The fifth electron miniband of a CdZnSe/ZnSe superlattice with ten layers in 21.3 nm

At zero in-plane momentum, an electron's envelope u(z) has H = −(d/dz) p (d/dz) + V, with p = (38.1/m) meV nm² for a relative mass m. These model layers repeat without end:

layer | material | d (nm) | V (meV) | m
1 | ZnSe | 1 | 250 | 0.16
2 | Cd0.3Zn0.7Se | 3 | 0 | 0.14
3 | ZnSe | 0.8 | 250 | 0.16
4 | Cd0.3Zn0.7Se | 4 | 0 | 0.14
5 | ZnSe | 0.8 | 250 | 0.16
6 | Cd0.3Zn0.7Se | 3 | 0 | 0.14
7 | ZnSe | 1.2 | 250 | 0.16
8 | Cd0.3Zn0.7Se | 2.5 | 0 | 0.14
9 | ZnSe | 1.5 | 250 | 0.16
10 | Cd0.3Zn0.7Se | 3.5 | 0 | 0.14

Enclose miniband 5 for all Bloch vectors, in meV.

All bounds are rounded outwards (lower ones down, upper ones up). Widths, gaps and percentages come from the printed bounds.

A free (Neumann) cut lets u jump, so it can only lower the levels. A hard (Dirichlet) one forces u = 0, and can only raise them. Neither leaves any dependence on the Bloch vector. Cutting all ten interfaces leaves boxes with levels V + p(jπ/d)², from j = 0 if free and j = 1 if hard. Here p ≈ 238.13, 272.143, 238.13, 272.143, 238.13, 272.143, 238.13, 272.143, 238.13, 272.143 and pπ²/d² ≈ 2350, 298.4, 3672, 167.9, 3672, 298.4, 1632, 429.8, 1045, 219.3. Rounded outwards, the free levels start 0, 0, 0, 0, 0, 167 and the hard ones 168, 220, 299, 299, 430, 672.

Cutting through the middles of layers 1, 3, 5, 7 and 9 leaves five wells.

between layers | lowest free levels ≥ | lowest hard levels ≤
1 and 3 | 48.9, 279.9 | 171.7, 690.3
3 and 5 | 34.0, 190.5 | 113.6, 455.2
5 and 7 | 51.7, 278.7 | 164.7, 661.8
7 and 9 | 73.1, 331.4 | 183.6, 737.3
9 and 1 | 50.5, 231.8 | 119.4, 479.0

Sorted, these put miniband 5 in [73.1, 183.6] and miniband 6 above 190.5, which proves a gap between them.

Each level is certified by a count. A layer's solution with end values u and w gives ⟨H − E⟩ = a(u² + w²) − 2buw, where q = √(|E − V|/p), a = pq cot qd and b = pq/sin qd (hyperbolic if E < V). Adding these forms gives an exact Schur complement, a cyclic matrix in which neighbouring interfaces couple by −b (the last by +b if u is antiperiodic). So the levels below E number Σ ⌊qd/π⌋, over layers with E > V, plus that matrix's negative pivots (Wittrick–Williams).

By Floquet theory the bottom of miniband 5 is the fifth periodic level. At E = 137.2, with p and q unrounded in the later columns:

layer | E − V | q | qd | a | b
1 | −112.8 | 0.6883 | 0.688 | 274.59 | 220.31
2 | 137.2 | 0.7100 | 2.130 | −120.96 | 227.97
3 | −112.8 | 0.6883 | 0.551 | 327.15 | 283.13
4 | 137.2 | 0.7100 | 2.840 | −621.45 | 650.79
5 | −112.8 | 0.6883 | 0.551 | 327.15 | 283.13
6 | 137.2 | 0.7100 | 2.130 | −120.96 | 227.97
7 | −112.8 | 0.6883 | 0.826 | 241.63 | 177.55
8 | 137.2 | 0.7100 | 1.775 | −40.03 | 197.33
9 | −112.8 | 0.6883 | 1.032 | 211.51 | 133.70
10 | 137.2 | 0.7100 | 2.485 | −250.79 | 316.60

From the interface before layer 1, the diagonal is 23.80, 153.63, 206.19, −294.30, −294.30, 206.19, 120.67, 201.60, 171.48, −39.28 and the corner entry −316.60. These rounded entries have pivots 23.8, −1886, 234, −637, 370, −10.3, 5179, 196, −27.7, 10.9, of the same signs as the exact ones, so the count is 0 + 4 = 4 and the bottom is above 137.2.

The top of miniband 5 is the fifth antiperiodic level. At E = 151.5:

layer | E − V | q | qd | a | b
1 | −98.5 | 0.6432 | 0.643 | 270.09 | 222.47
2 | 151.5 | 0.7461 | 2.238 | −160.06 | 258.55
3 | −98.5 | 0.6432 | 0.515 | 323.47 | 284.92
4 | 151.5 | 0.7461 | 2.984 | −1281.69 | 1297.68
5 | −98.5 | 0.6432 | 0.515 | 323.47 | 284.92
6 | 151.5 | 0.7461 | 2.238 | −160.06 | 258.55
7 | −98.5 | 0.6432 | 0.772 | 236.36 | 180.03
8 | 151.5 | 0.7461 | 1.865 | −61.59 | 212.19
9 | −98.5 | 0.6432 | 0.965 | 205.19 | 136.56
10 | 151.5 | 0.7461 | 2.611 | −346.41 | 401.53

From the interface before layer 1, the diagonal is −76.32, 110.03, 163.41, −958.22, −958.22, 163.41, 76.30, 174.77, 143.60, −141.22 and the corner entry 401.53. These rounded entries have pivots −76.3, 759, 75.3, −2037, −131, 781, −9.2, 3680, 131, −11.8, of the same signs as the exact ones, so the count is 0 + 5 = 5 and the top is below 151.5.

Bisecting on the same count gives the levels for each choice of cut:

cut at | bottom ≥ | top ≤ | excess over the last row's width | time
every interface | 0 | 430 | 2926% | –
every barrier | 73.1 | 183.6 | 678% | 1.1 s
middle of layer 1 only | 137.17 | 152.03 | 4.6% | 0.2 s on average
middle of layer 2 only | 125 | 243 | 730% | –
middle of layer 3 only | 135.5 | 152.6 | 20% | –
middle of layer 4 only | 129 | 246 | 723% | –
middle of layer 5 only | 131.3 | 159.1 | 96% | –
middle of layer 6 only | 132 | 239 | 653% | –
middle of layer 7 only | 125.4 | 155.3 | 110% | –
middle of layer 8 only | 132 | 247 | 709% | –
middle of layer 9 only | 131.9 | 158.4 | 86% | –
middle of layer 10 only | 127 | 245 | 730% | –
no cut | 137.26 | 151.47 | – | 0.1 s

The free cut in layer 7 loses about 12 at the bottom. Adding γu² just after it and subtracting γu² just before it changes nothing in the uncut crystal, but makes the bound 135.47 at γ = 520, 137.26 at γ = 1000 and 136.65 at γ = 2100 meV nm. These γ are chosen from the uncut crystal's edge state, as about half, once and twice its p(du/dz)/u ≈ 1037 there.

With no cut, the bottom is also at most 137.27 and the top at least 151.46, so the width lies in [14.19, 14.21]. Miniband 4 ends in [125.44, 125.45], so the gap below lies in [11.81, 11.83]. Miniband 6 starts in [246.69, 246.70], so the gap above lies in [95.22, 95.24].